The equation of state of the t–J model on the zigzag ladder

Spin-½ electrons move on an infinite one-dimensional lattice, and the operators c are projected so that no site is doubly occupied. The bonds are of two types:
  α (first neighbours): j–(j+1), with t = −1
  β (second neighbours): j–(j+2), with t = 1
Each site has four bonds.

  H = Σ_bonds [−t T_ij + J(S_i·S_j − (1/4) n_i n_j)],

with T_ij = Σ_σ (c†_iσ c_jσ + h.c.), n_i = n_i↑ + n_i↓ and S_i the spin at i. Here J = 1. Let e(n) be the ground-state energy per site at n electrons per site. What do bounds on it prove about the chemical potential, the charge gap at n = 1/2 and phase separation?

Bounds are rounded outwards (lower ones down, upper ones up), and the lines' intercepts down; a tiny safety margin can shift even round values. Percentages come from the printed numbers.

Lower bounds come from Anderson's argument. In a symmetry-averaged state equivalent terms have equal means, so one cell of H − μ Σ n_i has the same mean as any cluster operator h with the same total coefficient for each type of term. That mean is at least the lowest level of h over all particle numbers. The coefficients are optimized on the sites 0 1 2 3 4, and then on 0 1 2 3 4 5 6 7 8 9, there with T_ij and S_i·S_j allowed on further pairs, in 6 s a point. Upper bounds are from matrix-product states of bond dimension up to 56. The gap between the two is given relative to the energy that the upper bound gains over uncorrelated sites, filled at random.

At n = 1/2, with sites numbered from 1 as listed, the coefficients on five sites, at μ = −0.214, round to
  h = 0.068(T_12 + T_45)/2 + 0.932(T_23 + T_34)/2 − 0.928(T_13 + T_35)/2 − 0.072 T_24 + 0.013(S_1·S_2 + S_4·S_5)/2 + 0.987(S_2·S_3 + S_3·S_4)/2 + 0.952(S_1·S_3 + S_3·S_5)/2 + 0.048 S_2·S_4 + 0.129(n_1 n_2 + n_4 n_5)/2 − 0.379(n_2 n_3 + n_3 n_4)/2 − 0.201(n_1 n_3 + n_3 n_5)/2 − 0.049 n_2 n_4 − 0.168(n_1 + n_5)/2 − 0.148(n_2 + n_4)/2 + 0.53 n_3.
With 0, 1, 2, … electrons the lowest levels are about 0.00, −0.80, −1.333, −1.333, −1.333, −1.00. The proved minimum gives e ≥ −1.3335 − 0.214 × 0.5 ≥ −1.441.

The table's other lower bounds, including all those on 10 sites, come from separate certificates that are not shown. Unless stated otherwise, what follows uses the better lower bound in each row. Each certificate holds at every density, as a line of slope μ below e(n).
n | lower bound, 5 sites | lower bound, 10 sites | upper bound | uncorrelated sites | gap | the better bound's line
1/5 | −0.801 | −0.761 | −0.729 | −0.020 | 4.5% | −0.075 − 3.432n
1/4 | −0.953 | −0.902 | −0.873 | −0.031 | 3.4% | −0.229 − 2.692n
1/3 | −1.203 | −1.104 | −1.070 | −0.056 | 3.4% | −0.393 − 2.135n
1/2 | −1.441 | −1.328 | −1.288 | −0.125 | 3.4% | −1.008 − 0.641n
2/3 | −1.428 | −1.335 | −1.298 | −0.222 | 3.4% | −1.682 + 0.52n
3/4 | −1.363 | −1.282 | −1.250 | −0.281 | 3.3% | −1.86 + 0.77n
4/5 | −1.317 | −1.242 | −1.210 | −0.320 | 3.6% | −1.91 + 0.835n
Exactly, e(0) = 0.

Since e is convex, its slopes on either side of n lie between those of any chords to a lower and a higher density. The best chords give:
  n = 1/5: μ ≥ (−0.761 − 0)/0.2 ≥ −3.81 and μ ≤ (−1.070 + 0.761)/(2/15) ≤ −2.31
  n = 1/4: μ ≥ (−0.902 + 0.729)/0.05 ≥ −3.46 and μ ≤ (−1.070 + 0.902)/(1/12) ≤ −2.01
  n = 1/3: μ ≥ (−1.104 + 0.873)/(1/12) ≥ −2.78 and μ ≤ (−1.288 + 1.104)/(1/6) ≤ −1.10
  n = 1/2: μ ≥ (−1.328 + 1.070)/(1/6) ≥ −1.55 and μ ≤ (−1.298 + 1.328)/(1/6) ≤ 0.18
  n = 2/3: μ ≥ (−1.335 + 1.288)/(1/6) ≥ −0.29 and μ ≤ (−1.210 + 1.335)/(2/15) ≤ 0.94
  n = 3/4: μ ≥ (−1.282 + 1.298)/(1/12) ≥ 0.19 and μ ≤ (−1.210 + 1.282)/0.05 ≤ 1.44
  n = 4/5: μ ≥ (−1.242 + 1.298)/(2/15) ≥ 0.42
The charge gap at n = 1/2, the jump of the slope, is at most 0.18 + 1.55 = 1.73. Chords cannot show that it is positive.

If two densities coexist, e is linear between them. That rules out these pairs, and any that enclose them:
  0 and 1/4: mixed with weights 1/5 and 4/5, they have energy at least −0.722, but e(1/5) ≤ −0.729;
  1/4 and 1/2: mixed with weights 2/3 and 1/3, they have energy at least −1.044, but e(1/3) ≤ −1.070;
  1/3 and 2/3: mixed with weights 1/2 and 1/2, they have energy at least −1.220, but e(1/2) ≤ −1.288;
  1/2 and 3/4: mixed with weights 1/3 and 2/3, they have energy at least −1.2974, but e(2/3) ≤ −1.298.

At a given μ the density minimizes e − μn. A line a + sn and a trial value Φ of e − μn then require a + (s − μ)n ≤ Φ.
  At μ = −2.5 the state with n = 1/4 reaches −0.248, so n ≥ (−0.248 + 0.075)/(−3.432 + 2.5) ≥ 0.18 and n ≤ (−0.248 + 0.393)/(−2.135 + 2.5) ≤ 0.40.
  At μ = −1.5 the state with n = 1/3 reaches −0.570, so n ≥ (−0.570 + 0.229)/(−2.692 + 1.5) ≥ 0.28 and n ≤ (−0.570 + 1.008)/(−0.641 + 1.5) ≤ 0.51.
  At μ = −1 the state with n = 1/2 reaches −0.788, so n ≥ (−0.788 + 0.393)/(−2.135 + 1) ≥ 0.34 and n ≤ (−0.788 + 1.682)/(0.52 + 1) ≤ 0.59.
  At μ = 0 the state with n = 2/3 reaches −1.298, so n ≥ (−1.298 + 1.008)/(−0.641) ≥ 0.45 and n ≤ (−1.298 + 1.860)/0.77 ≤ 0.73.